A correlation in the four-colouring problem on the martini lattice

The infinite martini lattice has sites A, B, C and D in each cell (x,y). The bonds are A–B, A–C, A–D(0,−1), B–C, B–D(−1,0), C–D and their translates, where a bare letter means cell 0. Each site has one of the colours a, b, c, d, and δᵢⱼ is 1 for equal colours and 0 otherwise. The Boltzmann weight has a factor (1 − δᵢⱼ) for each bond. Bound ⟨δᵢⱼ⟩ on sites C and D(0,−1), averaged over the lattice's symmetries, in any periodic Gibbs state.

Bounds are rounded outwards (lower ones down, upper ones up), and the gaps between them come from the printed numbers.

Averaging over lattice symmetries and permuting the colours keeps a state Gibbs. In a Gibbs state any finite set of free sites has Boltzmann probabilities given its boundary (the Dobrushin–Lanford–Ruelle equations), but the boundary's distribution is unknown. So any quantity's average lies between its least and greatest conditional mean, and terms that average to zero by symmetry may be added to it first. The tables give these conditional means, with one boundary state for each distinct row of means, and in each ⟨X⟩ is the wanted average. Boundary states that break an exclusion, or leave the free sites no allowed state, cannot occur and are left out.

Let site 0 = A be free, with the boundary 1 = B, 2 = C, 3 = D(0,−1). Take X = (δ₁₃ + δ₂₃)/2.
boundary | odds a:b:c:d | X
aba | 0:0:1:1 | 1/2
abc | 0:0:0:1 | 0
X is least at abc, so ⟨X⟩ ≥ 0. X is greatest at aba, so ⟨X⟩ ≤ 1/2.

Let sites 0 = A and 1 = B be free, with the boundary 2 = C, 3 = D(0,−1), 4 = D(−1,0). Take X = (δ₀₄ + δ₁₃)/2 and Y = (δ₂₃ + δ₂₄)/2. By symmetry ⟨X⟩ = ⟨Y⟩.
boundary | odds ab:ac:ad:ba:bc:bd:ca:cb:cd:da:db:dc | X | Y | X − (X − Y) | X − (2/5)(X − Y)
aaa | 0:0:0:0:1:1:0:1:1:0:1:1 | 0 | 1 | 1.000 | 2/5
aab | 0:0:0:0:1:1:0:0:1:0:0:1 | 1/4 | 1/2 | 0.500 | 0.350
abb | 0:0:0:0:0:0:0:0:1:0:0:1 | 0 | 0 | 0 | 0
abc | 0:0:0:0:0:0:0:1:1:0:1:0 | 2/3 | 0 | 0 | 2/5
X − (X − Y) is least at abb and abc, so ⟨X⟩ ≥ 0. X − (2/5)(X − Y) is greatest at aaa and abc, so ⟨X⟩ ≤ 2/5.

Let sites 0 = D(−1,0), 1 = A and 2 = B be free, with the boundary 3 = A(−1,1), 4 = C(−1,0), 5 = C, 6 = D(0,−1). Take X = δ₀₁, Y = δ₀₅ and V = δ₅₆. By symmetry ⟨X⟩ = ⟨Y⟩ and ⟨X⟩ = ⟨V⟩.
boundary | X | Y | V | X − (2/5)(X − Y) + (1/15)(X − V) | X − (5/13)(X − Y) − (1/26)(X − V)
aaaa | 1/2 | 0 | 1 | 4/15 | 0.327
aaab | 1/2 | 0 | 0 | 0.333 | 0.288
aaba | 2/5 | 2/5 | 0 | 0.427 | 5/13
aabb | 2/7 | 3/7 | 1 | 0.295 | 0.368
aabc | 2/9 | 4/9 | 0 | 0.326 | 0.299
abab | 2/3 | 0 | 0 | 0.444 | 5/13
abac | 2/5 | 0 | 0 | 4/15 | 0.231
abca | 2/7 | 4/7 | 0 | 0.419 | 5/13
abcc | 1/5 | 3/5 | 1 | 0.307 | 5/13
abcd | 0 | 2/3 | 0 | 4/15 | 0.256
X − (2/5)(X − Y) + (1/15)(X − V) is least at aaaa, abac and abcd, so ⟨X⟩ ≥ 4/15. X − (5/13)(X − Y) − (1/26)(X − V) is greatest at aaba, abab and two other rows, so ⟨X⟩ ≤ 5/13.

Let sites 0 = A, 1 = B and 2 = C be free, with the boundary 3 = D(0,−1), 4 = D(−1,0), 5 = D. Take X = (δ₀₄ + δ₀₅ + δ₁₃ + δ₁₅ + δ₂₃ + δ₂₄)/6.
boundary | X
aaa | 0
aab | 1/3
abc | 4/11
X is least at aaa, so ⟨X⟩ ≥ 0. X is greatest at abc, so ⟨X⟩ ≤ 4/11.

Using every such identity gives a linear program for the boundary states' probabilities. Each row below adds one set of free sites, which replaces any that it contains. Gaps are relative to |⟨δᵢⱼ⟩ − 1/4|, the distance from random states, which is 0.0850 at the last row's midpoint.
region added | unknowns | ⟨δᵢⱼ⟩ ≥ | ⟨δᵢⱼ⟩ ≤ | gap | time
each single site | 5 | 0.000 | 0.500 | 588% | 0.01 s
A, B | 7 | 0.000 | 0.400 | 471% | <0.01 s
D(0,−1), A | 11 | 0.000 | 0.400 | 471% | 0.01 s
A, B, C | 10 | 0.000 | 0.364 | 428% | <0.01 s
D(−1,0), A, B | 18 | 0.272 | 0.359 | 102% | 0.02 s
D(−1,0), A, B, C | 11 | 0.286 | 0.359 | 86% | <0.01 s
D(0,−1), D(−1,0), A, B, C | 31 | 0.288 | 0.351 | 74% | 0.04 s
D(0,−1), A(1,−1), B(1,−1), A, B, C | 82 | 0.326 | 0.344 | 21% | 0.5 s
D(0,−1), A(1,−1), B(1,−1), C(1,−1), A, B, C | 62 | 0.326 | 0.344 | 21% | 0.6 s

In row 7, the range is [0.190, 0.429] from one region and its own symmetries alone, the same with identities between single sites and [0.288, 0.351] with those between pairs.